Bounds on the spread of a 7a′ hole in chloramine

Chloramine, NH₂Cl, has the mirror plane yz, with z pointing from N to Cl and the NH₂ bisector tilted by ω from −z towards +y. It has N–H = 1.02 Å, N–Cl = 1.77 Å, ∠HNH = 105° and ω = 67°. Ĥ is the Coulomb Hamiltonian of 12 electrons (14 more are frozen) in 9 orbitals: 7a′² 2a″² 8a′² 9a′² 3a″² 10a′² of Hartree–Fock (RHF) in cc-pVDZ, and the 3 virtual combinations closest to the STO-3G space. Its rounded integrals define a finite-basis problem, not the continuum one. Energies are in eV, with totals counted from E(RHF) = −515.072 Eh. The Fock levels are 7a′ −27.52 (65% on Cl), 2a″ −18.77 (56% on N), 8a′ −16.26 (49% on N), 9a′ −14.33 (54% on Cl), 3a″ −12.29 (94% on Cl), 10a′ −11.14 (60% on Cl), 11a′ 7.00 (52% on N), 12a′ 15.21 (59% on H) and 4a″ 15.75 (59% on H). Percentages are uncertified weights of orbitals on sets of like atoms and, below, of vectors in excitations i → a of the RHF determinant (only the largest are listed).

ψ is the lowest of 1292 ¹A′ states (in Cs). An electron is suddenly removed from 7a′. Bound the probability F(t) that the ion is left less than t above ψ, from k Lanczos steps on the normalized hole state. Their diagonal and off-diagonal elements a_k and b_k are fixed by its first 2k energy moments (ψ comes from an untimed, verified diagonalization). Bounds are rounded outwards. Widths are taken from the printed bounds; other table entries, intermediate steps and diagnostics use unrounded values.

The 7a′ spin orbital has occupation 0.9972, and its hole spreads over 3048 ²A′ states with mean a₁ = 27.709, against Koopmans' 27.52. The variance, b₁² = 3.523², is 19% 7a′ 2a″ → 4a″, 17% 8a′ 9a′ → 11a′ and 7.3% 8a′² → 11a′. By Cantelli, F(24) ≤ 3.523²/(3.523² + 3.709²) ≈ 0.475 and F(36) ≥ 8.291²/(3.523² + 8.291²) > 0.846.

With a₂ = 41.282 and b₂ = 13.531, the orthonormal polynomials at t = 30 are p₁ = 2.291/3.523 = 0.6503 and p₂ = (−11.282×0.6503 − 3.523)/13.531 = −0.8026. So a line at 30 can hold at most 1/(1 + 0.6503² + 0.8026²) < 0.485. It does so when the Lanczos matrix is extended to 3×3 with the diagonal element 30 − 13.531×0.6503/(−0.8026) ≈ 41.0, which gives the rounded weights 0.5075 at 25.1, 0.4839 at 30 and 0.0086 at 54.9. By the Chebyshev–Markov–Stieltjes inequalities, its weight below t, without and with that line, encloses the true one: F(30) is in [0.507, 0.992]. No gap is needed.

The chain goes on with (a, b) = (47.2, 17.1), (62.6, 24.9), …, and 32 steps take 300 ms. The table bounds F(t), and its last row the most that any cell of a fine partition of the energy axis can hold:
t | k = 1 | k = 2 | k = 4 | k = 8 | k = 16 | k = 32
24 | [0, 0.475] | [0, 0.305] | [0, 0.267] | [0, 0.234] | [0.001, 0.190] | [0.009, 0.107]
26 | [0, 0.810] | [0, 0.759] | [0.001, 0.729] | [0.009, 0.678] | [0.037, 0.601] | [0.111, 0.507]
27 | [0, 0.962] | [0, 0.960] | [0.039, 0.898] | [0.075, 0.851] | [0.144, 0.765] | [0.248, 0.663]
28 | [0.006, 1] | [0.094, 0.985] | [0.174, 0.964] | [0.223, 0.942] | [0.289, 0.897] | [0.388, 0.801]
29 | [0.118, 1] | [0.315, 0.990] | [0.360, 0.984] | [0.405, 0.975] | [0.455, 0.964] | [0.535, 0.924]
30 | [0.296, 1] | [0.507, 0.992] | [0.529, 0.989] | [0.579, 0.984] | [0.644, 0.977] | [0.713, 0.967]
32 | [0.596, 1] | [0.722, 0.995] | [0.755, 0.993] | [0.806, 0.988] | [0.868, 0.982] | [0.922, 0.974]
36 | [0.846, 1] | [0.872, 0.999] | [0.917, 0.995] | [0.939, 0.992] | [0.955, 0.988] | [0.967, 0.984]
any one line | ≤ 1 | ≤ 0.98 | ≤ 0.87 | ≤ 0.78 | ≤ 0.63 | ≤ 0.42

Diagonalization (uncertified) finds the main lines 0.19 at 24.57 (56% 8a′ 9a′ → 11a′), 0.27 at 26.45 (26% 7a′ hole), 0.10 at 29.66 (23% 8a′ 10a′² → 11a′²) and 0.12 at 29.73 (26% 8a′² → 11a′). The widest interval left, at t = 27, is 0.55 eV from the line at 26.45. At k = 32, the moments prove that no state of the ion holds half of the 7a′ hole, so the orbital picture fails for it.

For each hole, the same bounds on F at a window's two ends bound the weight in it:
hole | occupation | a₁ | b₁ | k | heaviest Ritz line | window | weight in it
7a′ | 0.997 | 27.71 | 3.52 | 32 | 0.413 at 27.01 | 25 to 29 | [0.211, 0.909]
2a″ | 0.989 | 19.11 | 5.37 | 32 | 0.608 at 17.45 | 15 to 19 | [0.897, 0.910]
8a′ | 0.987 | 16.70 | 5.17 | 32 | 0.852 at 15.73 | 14 to 18 | [0.851, 0.856]
9a′ | 0.990 | 14.58 | 5.24 | 32 | 0.803 at 13.07 | 11 to 15 | [0.802, 0.805]
3a″ | 0.999 | 12.44 | 3.71 | 32 | 0.951 at 11.67 | 10 to 14 | [0.950, 0.952]
10a′ | 0.996 | 11.27 | 5.22 | 32 | 0.913 at 10.02 | 8 to 12 | [0.912, 0.914]